Bounds on CH₂⁶⁺ (isosceles triangle with apex angle 90°, R = 1 bohr) carried over from other molecules

Two electrons move in the continuum around fixed nuclei: C and H(2) are each a distance R from H(1), at an angle of 90°, where R = 1. In atomic units Ĥ = h₁ + h₂ + 1/r₁₂, with h = −∇²/2 − 6/r_C − 1/r_H(1) − 1/r_H(2). Energies omit the nuclear repulsion, 1/1 + 6/1 + 6/1.414 ≈ 11.243. The point group is Cs, with C at (0.28, 0, 0), H(1) at (−0.61, −0.45, 0) and H(2) at (−1.06, 0.45, 0). How well do certified results for other charges and sizes bound the energy E of its lowest singlet and triplet, with no new integral?

Bounds are rounded outwards (lower ones down, upper ones up), with L/κ and its weighted sum rounded down and the cost of missing charge up. Percentages come from the printed numbers.

Let another molecule have the certified lower bound L, and fit on some of these centres when enlarged κ times. Scaling gives κT − ΣZ/r + 1/r₁₂ ≥ L/κ with its charges Z, where T is the kinetic energy. From a library of solved molecules of comparable charge and size, a linear program picks some, with weights w that use no more repulsion than Ĥ has (Σw ≤ 1), and leave a share t = 1 − Σwκ ≥ 0 of T. If charges totalling z are missing once w is rounded down, they and tT are bounded like a hydrogenic atom, which costs z²/t for singlets and 5z²/(8t) for triplets. Then E is at least Σ wL/κ less that cost. Each row names a molecule, its charges and the centres that it is put on, and κ is the first two centres' distance here over that in the molecule (rounded up if irrational). The linear program is run with molecules of up to two and then three centres, and a run is left out if it closes under a tenth of the remaining gap to the direct upper bound below.

singlets of diatomics | L | κ | Z at C | Z at H(1) | Z at H(2) | L/κ | w
NeH⁹⁺ (10, 1) on C, H(1) | −97.245 | 1/0.6 = 5/3 | 10 | 1 | 0 | −58.347 | 0.049
BH⁴⁺ (5, 1) on C, H(1) | −23.636 | 1/1.25 = 0.8 | 5 | 1 | 0 | −29.545 | 0.474
BHe⁵⁺ (5, 2) on C, H(1) | −25.252 | 1/1.25 = 0.8 | 5 | 2 | 0 | −31.565 | 0.2
NH⁶⁺ (7, 1) on C, H(1) | −47.288 | 1/0.8 = 1.25 | 7 | 1 | 0 | −37.831 | 0.075
OB¹¹⁺ (8, 5) on C, H(2) | −69.196 | 1.414214/1 ≈ 1.41422 | 8 | 0 | 5 | −48.929 | 0.2
weighted sum |  | 1496191/1500000 | 5.985 | 0.998 | 1 | −35.7995 | 0.998

With z = 0.015 + 0.002 and t = 3809/1500000, E ≥ −35.7995 − 0.1139 = −35.9134. From above, the library's best singlet trial function for this shape, that of LiHeH⁴⁺ (3, 1, 2) on C, H(1), H(2), with κ = 0.5, has T ≤ 7.179, 1/r₁₂ ≤ 1.542 and Σ1/r ≥ 5.318 at C, 1.032 at H(1) and 0.726 at H(2), so E ≤ 7.179/0.5² + (1.542 − 6·5.318 − 1.032 − 0.726)/0.5 ≤ −35.532.

triplets of diatomics | L | κ | Z at C | Z at H(1) | Z at H(2) | L/κ | w
BeHe⁴⁺ (4, 2) on C, H(1) | −13.829 | 1/1.25 = 0.8 | 4 | 2 | 0 | −17.287 | 0.079
BH⁴⁺ (5, 1) on C, H(1) | −16.707 | 1/1.25 = 0.8 | 5 | 1 | 0 | −20.884 | 0.333
BHe⁵⁺ (5, 2) on C, H(1) | −19.284 | 1/1.25 = 0.8 | 5 | 2 | 0 | −24.105 | 0.15
NLi⁸⁺ (7, 3) on C, H(2) | −36.547 | 1.414214/1.25 ≈ 1.13138 | 7 | 0 | 3 | −32.304 | 0.333
FHe⁹⁺ (9, 2) on C, H(1) | −57.322 | 1/0.6 = 5/3 | 9 | 2 | 0 | −34.394 | 0.103
weighted sum |  | 149702431/150000000 | 5.989 | 0.997 | 0.999 | −26.2357 | 0.998

With z = 0.011 + 0.003 + 0.001 and t = 297569/150000000, E ≥ −26.2357 − 0.0709 = −26.3066.

triplets of up to three centres | L | κ | Z at C | Z at H(1) | Z at H(2) | L/κ | w
BHeH⁶⁺ (5, 1, 2) on C, H(1), H(2) | −21.068 | 1/1 = 1 | 5 | 1 | 2 | −21.068 | 0.016
BHeH⁶⁺ (5, 2, 1) on C, H(1), H(2) | −21.835 | 1/1 = 1 | 5 | 2 | 1 | −21.835 | 0.193
NeH⁹⁺ (10, 1) on C, H(1) | −64.576 | 1/0.6 = 5/3 | 10 | 1 | 0 | −38.746 | 0.045
BH⁴⁺ (5, 1) on C, H(1) | −16.707 | 1/1.25 = 0.8 | 5 | 1 | 0 | −20.884 | 0.551
FBe¹¹⁺ (9, 4) on C, H(2) | −61.077 | 1.414214/1 ≈ 1.41422 | 9 | 0 | 4 | −43.188 | 0.193
weighted sum |  | 0.99774446 | 5.987 | 0.998 | 0.997 | −26.1372 | 0.998

With z = 0.013 + 0.002 + 0.003 and t = 0.00225554, E ≥ −26.1372 − 0.0898 = −26.2270. From above, the library's best triplet trial function for this shape, that of BH₂⁵⁺ (5, 1, 1) on C, H(1), H(2), with κ = 1, has T ≤ 15.388, 1/r₁₂ ≤ 0.984 and Σ1/r ≥ 6.128 at C, 2.649 at H(1) and 1.937 at H(2), so E ≤ 15.388 + (0.984 − 6·6.128 − 2.649 − 1.937) ≤ −24.982.

Solving this system directly shows the losses. In brackets is each bound's distance from the direct upper bound, relative to the ionization energy (the ion's ground energy, from a separate trial function, less this level's upper bound: −19.711 + 35.830 = 16.119 for ¹A′, −19.711 + 25.563 = 5.852 for ³A′):

spin | direct enclosure | direct, without electron repulsion | carried lower bounds | carried upper bound
singlet | [−35.8301486, −35.8301208] | −39.436 (22%) | −35.9134 (0.52%) | −35.532 (1.8%)
triplet | [−25.56557, −25.56368] | −26.754 (20%) | −26.3066 (13%), −26.2270 (11%) | −24.982 (9.9%)

The carried bounds alone put the triplet at least 9.3050 above the singlet.